Raising a lower bound a few operators at a time: one C–N σ bond and one empty orbital of the molecule N=COF with its N–C bond stretched to 1.90 Å

The molecule CH₂FNO (SMILES N=COF), with its N–C bond stretched from 1.24 to 1.90 Å. We keep 2 electrons in 3 localized RHF/6-31G orbitals, and freeze the other 30. Filled in the mean field: 1 = σ(N–C). Empty: 2 = p(C), 3 = σ*(N–C).

Let a_p and b_p remove an up and a down electron from orbital p, and E_pq = a_p†a_q + b_p†b_q. Then H = Σ h_pq E_pq + ½ Σ (pq|rs) (E_pq E_rs − δ_qr E_ps) is defined by these rounded integrals, with h_pq = h_qp and (pq|rs) = (qp|rs) = (rs|pq). Any others are set to zero. That can drop small repulsion integrals, apart from their mean field, which we add to h. With that and the rounding, this H is only a model of the active space. Energies are in millihartree.
h11 = −1234, h22 = −843, h33 = −606, h13 = 83
(11|11) = 609, (11|22) = 484, (11|33) = 486, (22|22) = 534, (22|33) = 372, (33|33) = 650
(12|12) = 52, (13|13) = 122, (23|23) = 18
(11|13) = −83, (22|13) = −95, (33|13) = 90
(12|23) = −26

E₀ is the lowest energy of this finite-basis H for N↑ = 1 up and N↓ = 1 down electrons. Write u_p = a_p†a_p and d_p = b_p†b_p for the occupations. ⟨H⟩ is linear in the moments, the expectation values of normal-ordered products, which make up the reduced density matrices (RDMs). As H is real, we can take the state to be real, so that a product and its adjoint have the same moment. We also average every state over exchanging up and down, so that ⟨d1⟩ = ⟨u1⟩ and so on. Minimizing ⟨H⟩ over all values of the moments that meet a chosen set of necessary conditions is a semidefinite program, and gives a lower bound (the variational 2-RDM method, or bootstrap).

The N-representability conditions that we impose are:
- Sum rules: ⟨(N↑ − 1)X⟩ = ⟨(N↓ − 1)X⟩ = 0, where X is 1, a_p†a_q or b_p†b_q.
- Box bounds: a product of occupations has a moment between 0 and 1, and any other moment is within ±0.5.
- ⟨A†A⟩ ≥ 0 for each single operator A that is a product of one or two creators or annihilators.
- The square O†O has ⟨O†O⟩ ≥ 0 for every real combination O of the operators in a chosen basis, so that their moment matrix ⟨A†B⟩ is positive semidefinite. It has a block for each way of changing N↑ and N↓, up to exchanging them: a†a (with b†b and 1), a†b, aa, ba, a†a†, a†b†, a and a†. Complete blocks give the P (pair), Q (hole pair) and G (particle–hole) conditions. With only two electrons, P alone would already be exact.

This H is small enough to diagonalize, so we do that first. To make a trial state, we take the main kets of the exact lowest state, and optimize and round their amplitudes. This trial state, which we don't normalize, gives an upper bound. In its kets, pq creates the singlet pair a_p†b_q† + a_q†b_p†, and pp creates a_p†b_p†.
ψ = 100|11⟩ − 10|33⟩ − 7|22⟩ + 2|13⟩
Its energy is U ≈ −1874.487, and its correlation energy, counted from its first ket, is 15.5. The orbitals hold 1.97, 0.01 and 0.02 electrons. By the gap we mean U minus the lower bound, and by a gain or loss a rise or fall of the lower bound. We also solve with complete blocks beforehand, and use that bound and E₀ to judge our progress and decide when to stop.

We start with these operators in the basis:
Complete blocks: a†a†, a†b†
The bound is then −2120.4.

At each step we look for single operators or small groups that would rule out the current minimizer, and shortlist them, mainly by cheap estimates that use ψ. We try each candidate by solving again, and keep the one that raises the bound most per operator. Those that we show or work through are picked afterwards: the winner, and a sample that favours large gains and violations. Choices are made before rounding, and ties or very near ties are broken arbitrarily. Gains, losses and computed bounds follow from the rounded gaps, so a very small gain or loss shows as zero. Moments, matrix entries, weights and other diagnostics are each rounded from unrounded values, so they can disagree in the last digits, or show as zero when small. Numbers are computed in floating point unless they are called proved. Proved bounds are rounded outwards, and the windows between them come from the printed numbers, as do percentages. By the minimizer we mean the optimal moments, taken near their analytic centre if they aren't unique.

The dual solution is a certificate: it writes ⟨H⟩ as the bound plus nonnegative terms, such as weighted squares. A term's slack is its value in ψ, so the slacks add up to the gap and show where the bound, or ψ, falls short. In a tight certificate, an operator's square can therefore have a large weight only if the operator nearly annihilates ψ. A certificate's split into squares isn't unique, so squares that we quote in different places can come from different splits. If a square averages to −v at the minimizer, forcing it up to zero should raise the bound by about kv²/2, where k is its stiffness. A new operator often gains more than that, since it allows other squares too. One extra solve gives the stiffness of every square: 1/k = gᵀ(∇²Φ)⁻¹g, where g is the gradient of that average with respect to the independent moments, and Φ = −μ Σ log det is the interior-point solver's barrier, summed over the blocks and scalar inequalities, at the central path's point with μ = gap/200. These estimates can be a poor guide, so we leave them out at steps where box bounds account for much of the gap, and out of a step's table, or its set of worked examples, if that has an estimate far above the gap.

Step 1. The gap is 245.9. We try 22 candidates, and show 10.
Slack in each block or other part of the certificate, leaving out any that rounds to zero: box bounds 49, single operators 2, a†a† 2, a†b† 193.
Terms with most slack, taking at most one from each block: the square of a3†b3† + 0.85 a1†b3† + 0.85 a3†b1† + 0.61 a1†b1† + … with weight 119 has 100; 47(0.5 + ⟨a2†b2†b3a3⟩) has 24.
(a) The minimizer has ⟨d3a1†a3⟩ = −0.5 (0.00 in ψ; coefficient 360 in ⟨H⟩, counting every term with this moment), ⟨u3⟩ = 0, ⟨u1d3⟩ = 0 and ⟨u3d3⟩ = 0. For O = a1†b3 − a3†b3,
⟨O†O⟩ = [⟨u3⟩ − ⟨u1d3⟩] + [⟨u3⟩ − ⟨u3d3⟩] + 2⟨d3a1†a3⟩ = 0.00 + 0.00 − 1.00 = −1.00, against 0.01 in ψ.
Adding a1†b3 and a3†b3 would give the enlarged matrix the lowest eigenvalue −0.50, whose eigenvector's square has stiffness 4400, which suggests a gain of 550, except that a gain can't exceed the gap. They gain 170.4.
(b) For O = b3a1 + b3a3,
⟨O†O⟩ = ⟨u1d3⟩ + ⟨u3d3⟩ + 2⟨d3a1†a3⟩ = 0.00 + 0.00 − 1.00 = −1.00, against 0.01 in ψ.
Adding b3a1 and b3a3 would give eigenvalue −0.50 and stiffness 5900, so we expect 738, except that a gain can't exceed the gap. They gain 188.0.
Gains from other candidates: a1†a3, d2 and d3 → 171.4; a2†a3 and b2†b3 → 5.1; a2†a3 and b3†b2 → 23.6; u3 and b1†b3 → 170.4; u3 and b3†b1 → 80.4; b2a1 and b2a3 → 134.8; b2a2, b1a3 and b3a3 → 198.4; b1a3 and b3a3 → 188.0.
We keep b3a1 and b3a3. Since b3a3 takes an electron from the nearly empty σ*(N–C), it nearly annihilates ψ, and its square averages to only 0.010 there. The new certificate has b3a3 in the square of b3a3 + 0.95 b3a1, with weight 359.

In tables, O combines the new operators, and perhaps some already in the basis, so that its square has a negative average at the minimizer.

Step 2. The gap is 57.9. We try 22 candidates, and show 7.
Slack by part: box bounds 23, ba 2, a†a† 2, a†b† 31.
Terms with most slack: 33(0.5 + ⟨a2†b3†b2a3⟩) has 16; the square of a1†b1† + 0.25 a3†b3† − 0.2 a1†b3† − 0.2 a3†b1† + … with weight 416 has 13.
The off-diagonal moments that lower the minimizer's energy most, relative to ψ, are ⟨a1†b1†b3a3⟩ = −0.20 (−0.10 in ψ; coefficient 244 in ⟨H⟩), ⟨d1a1†a3⟩ = 0.08 (0.02 in ψ; coefficient −332 in ⟨H⟩) and ⟨a2†b2†b3a3⟩ = −0.5 (0.01 in ψ; coefficient 36 in ⟨H⟩).
The minimizer has ⟨a2†b3†b2a3⟩ = −0.5 (0.00 in ψ; coefficient 36 in ⟨H⟩), ⟨u2⟩ = 0.06 and ⟨u2u3⟩ = 0. For O = a3†a2 + b3†b2,
⟨O†O⟩ = 2[⟨u2⟩ − ⟨u2u3⟩] + 2⟨a2†b3†b2a3⟩ = 0.12 − 1.00 = −0.88, against 0.010 in ψ.
Adding a3†a2 and b3†b2 gains 14.6.
Other candidates:
add | O | ⟨O†O⟩ | in ψ | gain
a2†a3, b2†b3 | a2†a3 + b2†b3 | −1.0 | 0.02 | 17.4
a3†a2, b2†b3 | b2†b3 + 0.9 a3†a2 | −0.85 | 0.027 | 6.2
a1†b3, a2†b2 | a1†b3 + 0.9 a2†b2 | −0.24 | 0.010 | 8.6
a2†b2, a3†b3 | a2†b2 − a3†b3 | −1.0 | <0.01 | 17.2
b2a2 | b2a2 + b3a3 | −1.0 | 0.03 | 10.4
b3a2, b2a3 | b3a2 + b2a3 | −1.0 | 0 | 17.4
We keep b2a2, which takes a pair from p(C). Since b2a2 takes an electron from the nearly empty p(C), it nearly annihilates ψ, and its square averages to only 0.0048 there. The new certificate has b2a2 in the square of b3a1 − 0.16 b2a2 − 0.1 b3a3, with weight 286, and its cross terms with b2a2 supply −92 of the coefficient −104 of ⟨a1†b3†b2a2⟩ in ⟨H⟩.

Step 3. The gap is 47.5. We try 22 candidates, and show 10.
(a) The minimizer has ⟨a2†b3†b2a3⟩ = −0.5 (0.00 in ψ; coefficient 36 in ⟨H⟩), ⟨u2⟩ = 0.09 and ⟨u2u3⟩ = 0. For O = a3†a2 + b3†b2,
⟨O†O⟩ = 2[⟨u2⟩ − ⟨u2u3⟩] + 2⟨a2†b3†b2a3⟩ = 0.18 − 1.00 = −0.82, against 0.010 in ψ.
Adding a3†a2 and b3†b2 gains 12.6.
(b) The minimizer has ⟨u2d3⟩ = 0. For O = b3a2 + b2a3,
⟨O†O⟩ = 2⟨u2d3⟩ + 2⟨a2†b3†b2a3⟩ = 0.00 − 1.00 = −1.00, against 0 in ψ.
Adding b3a2 and b2a3 gains 16.4, though neither helps alone.
(c) The minimizer has ⟨a1†b1†b3a3⟩ = −0.26 (−0.10 in ψ; coefficient 244 in ⟨H⟩), ⟨u1⟩ = 0.90, ⟨u3⟩ = 0.00 and ⟨u1u3⟩ = 0. For O = a1†a3 + 0.3 b3†b1,
⟨O†O⟩ = [⟨u3⟩ − ⟨u1u3⟩] + 0.09[⟨u1⟩ − ⟨u1u3⟩] + 0.6⟨a1†b1†b3a3⟩ = 0.000 + 0.081 − 0.156 = −0.075, against 0.040 in ψ.
Adding a1†a3 and b3†b1 gains 8.3.
Gains from other candidates: a2†a3 and b2†b1 → 1.2; a2†a3 and b2†b3 → 16.3; a3†a1 and b1†b3 → 8.3; a1†b1 and a3†b3 → 7.1; a2†b2 and a3†b3 → 16.2; b1a1 → 15.4; b1a2 and b2a3 → 7.0.
We keep b1a1, which takes a pair from σ(N–C). To see why b3a3 and b1a1 go together, note that b3a3|33⟩ = b1a1|11⟩. These kets have amplitudes −10 and 100 in ψ, so they cancel in b3a3 + 0.1 b1a1. Its square averages to 0 in ψ, against 0.010 for b3a3 alone. The new certificate has b1a1 in the square of b3a3 + 0.43 b2a2 + 0.17 b1a1 + 0.04 b3a1, with weight 703, and its cross terms with b1a1 supply all of the coefficient 244 of ⟨a1†b1†b3a3⟩ in ⟨H⟩.

Step 4. The gap is 32.1. We try 14 candidates, and show 7.
(a) The minimizer has ⟨a2†b3†b2a3⟩ = −0.5 (0.00 in ψ; coefficient 36 in ⟨H⟩), ⟨u2⟩ = 0.01, ⟨u3⟩ = 0.02, ⟨u2d2⟩ = 0.01 and ⟨u3d3⟩ = 0.02. For O = a2†b2 − a3†b3,
⟨O†O⟩ = [⟨u2⟩ − ⟨u2d2⟩] + [⟨u3⟩ − ⟨u3d3⟩] + 2⟨a2†b3†b2a3⟩ = 0.00 + 0.00 − 1.00 = −1.00, against less than 0.01 in ψ.
Adding a2†b2 and a3†b3 would constrain ⟨a2†b3†b2a3⟩, whose box-bound term has slack 15.1. They gain 17.0.
(b) The minimizer has ⟨u2d3⟩ = 0. For O = b3a2 + b2a3,
⟨O†O⟩ = 2⟨u2d3⟩ + 2⟨a2†b3†b2a3⟩ = 0.00 − 1.00 = −1.00, against 0 in ψ.
Adding b3a2 and b2a3 would constrain ⟨a2†b3†b2a3⟩, whose box-bound term has slack 15.1. They gain 17.1, though neither helps alone.
Gains from other candidates: a1†a2 and b3†b2 → 10.0; a2†a3 and b2†b3 → 16.3; a3†a2 and b3†b2 → 16.4; a1†b3 and a2†b2 → 11.2; a2†b2 and a3†b1 → 3.9.
We keep b3a2 and b2a3. The new certificate has b3a2 in the square of b3a2 + 0.07 b2a3, with weight 259.

Step 5. The gap is 14.97. We try 11 candidates, and show 6.
Terms with most slack: the square of a1†b2† + a2†b1† − 0.13 a2†b3† − 0.13 a3†b2† with weight 111 has 6.7; the square of b3a3 + 0.51 b2a2 + 0.19 b1a1 − 0.06 b3a1 with weight 543 has 1.5.
The minimizer has ⟨a1†b2†b3a2⟩ = 0.16 (0.00 in ψ; coefficient −104 in ⟨H⟩), ⟨u2⟩ = 0.02, ⟨u1u2⟩ = 0 and ⟨u2u3⟩ = 0. For O = a3†a2 − b1†b2,
⟨O†O⟩ = [⟨u2⟩ − ⟨u2u3⟩] + [⟨u2⟩ − ⟨u1u2⟩] − 2⟨a1†b2†b3a2⟩ = 0.02 + 0.02 − 0.32 = −0.28, against 0.010 in ψ.
Adding a3†a2 and b1†b2 would give eigenvalue −0.14 and stiffness 1900, so we expect 19, except that a gain can't exceed the gap. They gain 10.85.
Other candidates:
add | lowest eigenvector of the enlarged matrix | eigenvalue −v | eigenvector's square in ψ | k | kv²/2 | gain
a1†a2, b3†b2 | 0.7 a1†a2 − 0.7 b3†b2 | −0.14 | 0.005 | 1900 | 19 | 10.85
a1†b1, a2†b2 | 0.7 a2†b2 − 0.7 a1†b1 | −0.0042 | 0.00018 | 6400 | 0.06 | 0.04
a1†b3, a2†b2 | 0.7 a2†b2 + 0.7 a1†b3 | −0.15 | 0.005 | 1600 | 18 | 12.07
b2a1 | 0.7 b3a2 − 0.7 b2a1 | −0.16 | 0 | 1500 | 19 | 12.25
b1a2 | 0.7 b2a3 − 0.7 b1a2 | −0.16 | 0 | 1500 | 19 | 12.25
We keep b2a1, which takes a pair from σ(N–C) and p(C).

Step 6. The gap is 2.718. We try 12 candidates, and show 9.
Slack by part: ba 0.43, a†b† 2.29.
Terms with most slack: the square of a1†b3† + a3†b1† + 0.8 a1†b1† + 0.13 a3†b3† + … with weight 122 has 1.3; the square of b2a2 + 0.45 b3a3 + 0.15 b1a1 − 0.1 b3a1 with weight 373 has 0.43.
(a) The minimizer has ⟨a1†b3†b1a3⟩ = −0.0092 (0.000 in ψ; coefficient 244 in ⟨H⟩), ⟨u1⟩ = 0.98, ⟨u3⟩ = 0.0116, ⟨u1u3⟩ = 0 and ⟨a1†b1†b3a3⟩ = −0.104. For O = a1†a3 + 0.6 b1†b3 + 0.1 b3†b1,
⟨O†O⟩ = 1.36[⟨u3⟩ − ⟨u1u3⟩] + 0.01[⟨u1⟩ − ⟨u1u3⟩] + 1.2⟨a1†b3†b1a3⟩ + 0.2⟨a1†b1†b3a3⟩ = 0.0158 + 0.0098 − 0.0110 − 0.0208 = −0.0062, against 0.0046 in ψ.
Adding a1†a3, b1†b3 and b3†b1 would give eigenvalue −0.0046 and stiffness 24000, so we expect 0.25. They gain 0.422.
(b) The minimizer has ⟨a1†b2†b1a2⟩ = −0.011 (0.000 in ψ; coefficient 104 in ⟨H⟩), ⟨a1†b1†b2a2⟩ = −0.099 (−0.069 in ψ; coefficient 104 in ⟨H⟩), ⟨u2⟩ = 0.010 and ⟨u1u2⟩ = 0. For O = a1†a2 + 0.7 b1†b2 + 0.1 b2†b1,
⟨O†O⟩ = 1.49[⟨u2⟩ − ⟨u1u2⟩] + 0.01[⟨u1⟩ − ⟨u1u2⟩] + 1.4⟨a1†b2†b1a2⟩ + 0.2⟨a1†b1†b2a2⟩ = 0.0149 + 0.0098 − 0.0154 − 0.0198 = −0.0105, against 0.0033 in ψ.
Adding a1†a2, b1†b2 and b2†b1 would give eigenvalue −0.0072 and stiffness 42000, so we expect 1.1. They gain 0.955.
(c) The minimizer has ⟨u1d3⟩ = 0.001. For O = b3a1 + b1a3,
⟨O†O⟩ = 2⟨u1d3⟩ + 2⟨a1†b3†b1a3⟩ = 0.0020 − 0.0184 = −0.0164, against 0.0016 in ψ.
Adding b1a3 would give eigenvalue −0.010 and stiffness 22000, so we expect 1.1. It gains 1.596.
Gains from other candidates: a1†a2 and b1†b2 → 0.012; a1†a3, a3†a1 and b1†b3 → 0.422; a1†b1 and a2†b2 → 1.058; a1†b1, a2†b2 and a3†b3 → 2.232; a1†b1 and a3†b3 → 1.010; b1a2 → 1.063.
We keep b1a3, which takes a pair from σ(N–C) and σ*(N–C).

Step 7. The gap is 1.122. We try 6 candidates, and show 4.
add | eigenvector | −v | in ψ | k | kv²/2 | gain
a1†a2, b1†b2 | 0.7 a1†a2 + 0.7 b1†b2 | −0.0071 | 0.0048 | 28000 | 0.71 | 0.544
a1†a2, b1†b2, b2†b1 | 0.8 a1†a2 + 0.6 b1†b2 + 0.05 b2†b1 | −0.0095 | 0.0020 | 42000 | 1.9 | 1.070
a1†b1, a2†b2 | 0.7 a2†b2 − 0.7 a1†b1 | −0.011 | 0.0002 | 50000 | 3.0 | 1.091
b1a2 | 0.7 b2a1 + 0.7 b1a2 | −0.012 | 0 | 46000 | 3.3 | 1.094
We keep b1a2, which takes a pair from σ(N–C) and p(C). The new certificate has b1a2 in the square of b1a2 + 0.4 b2a1 − 0.2 b2a3 − 0.09 b3a2, with weight 130, and its cross terms with b1a2 supply all of the coefficient 104 of ⟨a1†b2†b1a2⟩ in ⟨H⟩.

With 9 operators added, the bound is −1874.515 and the gap is 0.028. We stop here, because little is left to gain in this way.

Completing every block, which gives all of P, Q and G, would leave a gap of 0.028. Adding the T1 and T2 conditions as well, ⟨O†O + OO†⟩ ≥ 0 for every cubic O, would leave 0.028.

For a proof in whole numbers, we take the conditions that we chose, and leave out operators or split blocks wherever that loses little. We then search for whole numbers near their sum-of-squares certificate for 20⟨H⟩, by lattice reduction and simulated annealing. Each Gram matrix Z below is given by its lower triangle. It is positive semidefinite, since in Gaussian elimination every pivot is positive, and so Σ Z_AB ⟨A†B⟩ ≥ 0.

b3a3: 26251
b2a2: 360 14451
b1a3: 3367 −581 10322
b3a1: 3553 −459 2440 10214
b1a1: 2440 1040 −14 14 311
Pivots: 26251, 14446, 9863, 9325, 0.53

b3a2: 10704
b2a3: 360 10642
b1a2: −263 −482 3864
b2a1: −558 −217 1040 3832
Pivots: 10704, 10630, 3836, 3529

Sum rules: (N↑ − 1)(−37491 − 135766 u1 − 5520 a1†a3 − 136180 u2 − 138845 u3 + 11869 d1 − 6640 b1†b3 − 3771 d2 − 13251 d3)
Subtract the averages of all these from 20⟨H⟩. For example, these coefficients of 20⟨H⟩ split as follows:
⟨a1†a3⟩: 6640 = 6640 (sum rules)
⟨d1a1†a3⟩: −6640 = −6640 (sum rules)
⟨a1†b1†b2a2⟩: 2080 = 2080 (ba)
⟨a1†b1†b3a3⟩: 4880 = 4880 (ba)
⟨d3a1†a3⟩: 7200 = 13840 (ba) − 6640 (sum rules)
The remainder is −37491 + 289226⟨u1u2⟩ + 289171⟨u1u3⟩ + 3566⟨u1d2⟩ + 286⟨u1d3⟩ + 289185⟨u2u3⟩ + 10556⟨u2d3⟩, which by the box bounds is at least −37491.
So E₀ ≥ −37491/20. The computed bound was −1874.515, so this shorter proof gives up 0.035.

With the trial state, we have proved −1874.550 ≤ E₀ ≤ −1874.487, a window of 0.063, or 0.41% of ψ's correlation energy. Our earlier diagonalization gave E₀ ≈ −1874.516, so the lower bound is off by 0.034 and the upper by 0.029.